Casimir bounds for spins 5/2 on a gyroelongated pentagonal pyramid

All 11 sites have spin s = 5/2. H = Σ J Sᵢ·Sⱼ over 25 bonds:
J = 1 on the path 1–2–…–10, 1–5, 1–6, 1–7, 1–11, 2–7, 2–8, 2–11, 3–8, 3–9, 3–11, 4–9, 4–10, 4–11, 5–10, 5–11, 6–10
Bound E₀, the lowest of its 3.6×10⁸ energies, by splitting H into solvable pieces.

Bounds are rounded outwards (lower ones down, upper ones up). Gaps, the slack and its shares come from the printed numbers.

If H is a sum of pieces, E₀ is at least the sum of their lowest eigenvalues. S(A) sums the spins on the sites A, so S(A)² = Σ s(s+1) + 2Σ Sᵢ·Sⱼ. Two such spins of sizes a and b, coupled to c (written a ⊗ b → c), have S(A)·S(B) = [c(c+1) − a(a+1) − b(b+1)]/2. Images are under the 10 symmetries generated by (2 5)(3 4)(6 7)(8 10) and (1 2 3 4 5)(6 7 8 9 10).

Minimizing each bond, E₀ ≥ −25×(5/2)×(5/2 + 1) = −218.75. That would need S₁·S(2,5,6,7,11) = −5×8.75 = −43.75, below its minimum −33.75.

A star is a site with some of its neighbours. A linear program shares the couplings among stars:
  0.5 S₁·S(2,5,6,7,11) ≥ −0.5×(5/2)×(25/2 + 1) = −16.875 [5 images]
  0.5 S₁₁·S(1…5) ≥ −0.5×(5/2)×(25/2 + 1) = −16.875
  0.5 S₆·S(1,5,7,10) ≥ −0.5×(5/2)×(10 + 1) = −13.75; likewise S₇·S(1,2,6,8), S₈·S(2,3,7,9), S₉·S(3,4,8,10) and S₁₀·S(4,5,6,9)
Pairs in several pieces get their full J: 2×0.5 = 1 on 1–2, 1–6, 1–11, 6–7 (and pairs equivalent by symmetry). So E₀ ≥ −5×16.875 − 16.875 − 5×13.75 = −170. No weights do better: ⟨Sᵢ·Sⱼ⟩ = −7.25 on 1–2; −6.25 on 1–6; −6.75 on 1–11; −7.5 on 6–7 (and images) obeys all such inequalities at this energy. But it makes S(1,2,11)² = 26.25 + 2×(−7.25 − 2×6.75) = −15.25, below its minimum 0.75.

Adding triangles:
  0.25 S₁·S(2,5) ≥ −0.25×(5/2)×(5 + 1) = −3.75; likewise S₂·S(1,3), S₃·S(2,4), S₄·S(3,5) and S₅·S(1,4)
  0.25 S(1,2,11)² ≥ 0.25×(1/2)×(3/2) = 0.1875; likewise S(1,5,11)², S(2,3,11)², S(3,4,11)² and S(4,5,11)²
  0.5 S(1,6,7)² ≥ 0.5×(1/2)×(3/2) = 0.375; likewise S(2,7,8)², S(3,8,9)², S(4,9,10)² and S(5,6,10)²
Pairs in several pieces get their full J: 0.5 + 2×0.25 = 1 on 1–2; 2×0.5 = 1 on 1–11 (and pairs equivalent by symmetry). Subtract the squares' s(s+1) terms, 11.25×8.75 = 98.4375. So E₀ ≥ −5×3.75 + 5×0.1875 + 5×0.375 − 98.4375 = −114.375. Bicliques such as S(1,2)·S(7,11) gain nothing.

S(A)², S(B)² and S(A)·S(B) commute, so mixed pieces are solvable too, bonded or not:
  (73/250) S₁·S(2,5,6,7,11) + (61/1000) S(2,5,6,7,11)² is least at 5/2 ⊗ 11/2 → 3: (73/250)×(−65/4) + (61/1000)×(143/4) = −10257/4000 [5 images]
  −(23/500) S(1,2,3)·S(4,5,10) + (3/250) S(1,2,3)² + (17/500) S(4,5,10)² is least at 1/2 ⊗ 1/2 → 1: −(23/500)×(1/4) + (3/250)×(3/4) + (17/500)×(3/4) = 23/1000 [5 images]
  −(1/20) S(1,2,11)·S(4,9,10) + (1/40) S(1,2,11)² + (21/1000) S(4,9,10)² is least at 1/2 ⊗ 1/2 → 1: −(1/20)×(1/4) + (1/40)×(3/4) + (21/1000)×(3/4) = 11/500 [5 images]
  −(23/250) S₆·S(1,2,4,9,11) + (13/500) S(1,2,4,9,11)² is least at 5/2 ⊗ 7/2 → 6: −(23/250)×(35/4) + (13/500)×(63/4) = −791/2000 [10 images]
  −(4/125) S(6,8)·S(1,2,4,11) + (1/100) S(6,8)² + (17/1000) S(1,2,4,11)² is least at 5 ⊗ 4 → 9: −(4/125)×20 + (1/100)×30 + (17/1000)×20 = 0 [5 images]
  −(17/500) S₁·S(3,4,6,10) + (1/100) S(3,4,6,10)² is least at 5/2 ⊗ 4 → 13/2: −(17/500)×10 + (1/100)×20 = −7/50 [10 images]
  (199/500) S₆·S(1,5,7,10) + (41/500) S(1,5,7,10)² is least at 5/2 ⊗ 6 → 7/2: (199/500)×(−35/2) + (41/500)×42 = −3521/1000 [5 images]
  −(1/500) S₁·S₃ ≥ −(1/500)×(5/2)×(5/2) = −1/80; likewise S₁·S₄, S₂·S₄, S₂·S₅ and S₃·S₅
  (1/500) S₁·S₉ ≥ −(1/500)×(5/2)×(5/2 + 1) = −7/400; likewise S₂·S₁₀, S₃·S₆, S₄·S₇ and S₅·S₈
Pairs in several pieces get their full J: 2×73/250 + 41/250 + 17/250 + 2×13/250 + 1/20 + 17/500 + 2×3/125 + 2×1/50 − 2×23/500 = 1 on 1–2; 61/500 + 4×13/250 + 2×17/500 + 3/125 − 1/500 − 4×17/500 − 4×23/500 − 2×1/20 = 0 on 1–3; 199/500 + 73/250 + 41/250 + 61/500 + 17/250 + 13/250 + 21/500 + 1/50 − 4/125 − 17/500 − 23/250 = 1 on 1–6; 41/250 + 61/500 + 13/250 + 2×1/50 − 2×4/125 − 17/500 − 23/500 − 1/20 − 2×23/250 = 0 on 1–8; 2×13/250 + 2×1/50 + 1/500 − 23/500 − 2×1/20 = 0 on 1–9; 73/250 + 2×61/500 + 6×13/250 + 2×1/20 + 3×17/500 − 1/20 = 1 on 1–11; 2×199/500 + 61/500 + 21/500 + 2×1/50 = 1 on 6–7; 41/250 + 1/50 − 2×23/250 = 0 on 6–8; 2×61/500 + 2×13/250 − 2×4/125 − 2×1/20 − 2×23/250 = 0 on 6–11 (and pairs equivalent by symmetry). Subtract the squares' s(s+1) terms, (1337/200)×(35/4) = 9359/160. So E₀ ≥ −5×10257/4000 + 5×23/1000 + 5×11/500 − 10×791/2000 − 10×7/50 − 5×3521/1000 − 5×1/80 − 5×7/400 − 9359/160 = −471/5.

Any state's mean energy bounds E₀ from above. A collinear state with 2, 4, 5, 6, 8 down frustrates 1–7, 1–11, 2–8, 3–9, 3–11, 4–5, 5–6, 9–10 and gives −17×6.25 + 8×6.25 = −56.25. In a coupled state Sᵢ acts as gᵢS(A) (projection theorem), with g = 1 at first. Joining A to B adds the energy K times the product S(A)·S(B), where K = Σ J gᵢgⱼ over the bonds between them:
  Align S(1,3) to 5: g = 1/2.
  Align S(5,9) to 5: g = 1/2.
  Align S(6,8) to 5: g = 1/2.
  S(6,8) with S₇, 5 ⊗ 5/2 → 5/2: product (8.75 − 30 − 8.75)/2 = −15, K = 2×1×(1/2) = 1, energy −15; g scales by (30 − 15)/8.75 = 12/7 and −5/7.
  S₄ with S(6,7,8), 5/2 ⊗ 5/2 → 5: product (30 − 8.75 − 8.75)/2 = 6.25, K = 0, energy 0; g scales by 1/2 and 1/2.
  S(4,6,7,8) with S(5,9), 5 ⊗ 5 → 5: product (30 − 30 − 30)/2 = −15, K = 2×1×(1/2)×(1/2) + 2×1×(3/7)×(1/2) = 13/14, energy −195/14; g scales by 1/2 and 1/2.
  S(1,3) with S₁₁, 5 ⊗ 5/2 → 9/2: product (24.75 − 30 − 8.75)/2 = −7, K = 2×1×(1/2) = 1, energy −7; g scales by (30 − 7)/24.75 = 92/99 and 7/99.
  S(4…9) with S₁₀, 5 ⊗ 5/2 → 5/2: product (8.75 − 30 − 8.75)/2 = −15, K = 3×1×(1/4) + 1×(3/14) = 27/28, energy −405/28; g scales by (30 − 15)/8.75 = 12/7 and −5/7.
  S₂ with S(4…10), 5/2 ⊗ 5/2 → 5: product (30 − 8.75 − 8.75)/2 = 6.25, K = 1×(−15/49) + 1×(18/49) = 3/49, energy 75/196; g scales by 1/2 and 1/2.
  S(1,3,11) with S(2,4…10), 9/2 ⊗ 5 → 1/2: product (0.75 − 24.75 − 30)/2 = −27, K = 2×1×(46/99)×(1/2) + 3×1×(3/14)×(46/99) + 2×1×(9/49)×(46/99) + 1×(−15/98)×(46/99) + 1×(7/99)×(1/2) + 2×1×(7/99)×(3/14) = 13/14, energy −351/14.
So E₀ ≤ −15 − 195/14 − 7 − 405/28 + 75/196 − 351/14 = −3679/49, with S = 1/2.

method | certified E₀ | relative gap to −85.858
25 bonds | ≥ −218.750 | 155%
+ 211 stars | ≥ −170.000 | 98.0%
+ 15 triangles | ≥ −114.375 | 33%
+ 20 bicliques | ≥ −114.375 | 33%
55 pieces as above | ≥ −94.200 | 9.7%
best mixed pieces found on pairs, ≤ 6 connected sites, stars or bicliques (0.1 s) | ≥ −93.827 | 9.3%
SDP, ⟨O†O⟩ ≥ 0 for O linear in the spins (9 moments, <0.1 s) | ≥ −104.456 | 22%
SDP, O quadratic (189 moments, 0.2 s) | ≥ −88.724 | 3.3%
collinear | ≤ −56.250 | 34%
coupled | ≤ −75.081 | 13%
matrix-product state (80 multiplets kept, S = 1/2, 5 s) | ≤ −85.858 | 0

Uncertified ⟨Sᵢ·Sⱼ⟩, averaged over images, in the matrix-product state (coupled state in brackets): −4.54 (−4.33) on 1–2, −2.42 (−1.95) on 1–6, −2.27 (−1.75) on 1–11, −5.52 (−5.04) on 6–7. The last split's slack, −85.858 + 94.2 = 8.342, divides among its pieces by how far their means in that state (from unrounded correlations) exceed their minima:
piece | mean | minimum | share with images
−0.092 S₆·S(1,2,4,9,11) + 0.026 S(1,2,4,9,11)² | −0.205 | −0.3955 | 23%
−0.05 S(1,2,11)·S(4,9,10) + 0.025 S(1,2,11)² + 0.021 S(4,9,10)² | 0.29 | 0.022 | 16%
−0.046 S(1,2,3)·S(4,5,10) + 0.012 S(1,2,3)² + 0.034 S(4,5,10)² | 0.29 | 0.023 | 16%
0.398 S₆·S(1,5,7,10) + 0.082 S(1,5,7,10)² | −3.27 | −3.521 | 15%
0.292 S₁·S(2,5,6,7,11) + 0.061 S(2,5,6,7,11)² | −2.373 | −10257/4000 | 11%
−0.034 S₁·S(3,4,6,10) + 0.01 S(3,4,6,10)² | −0.057 | −0.14 | 10%
−0.032 S(6,8)·S(1,2,4,11) + 0.01 S(6,8)² + 0.017 S(1,2,4,11)² | 0.13 | 0 | 8%
−0.002 S₁·S₃ | −0.004 | −0.0125 | 1%
0.002 S₁·S₉ | −0.012 | −0.0175 | <0.5%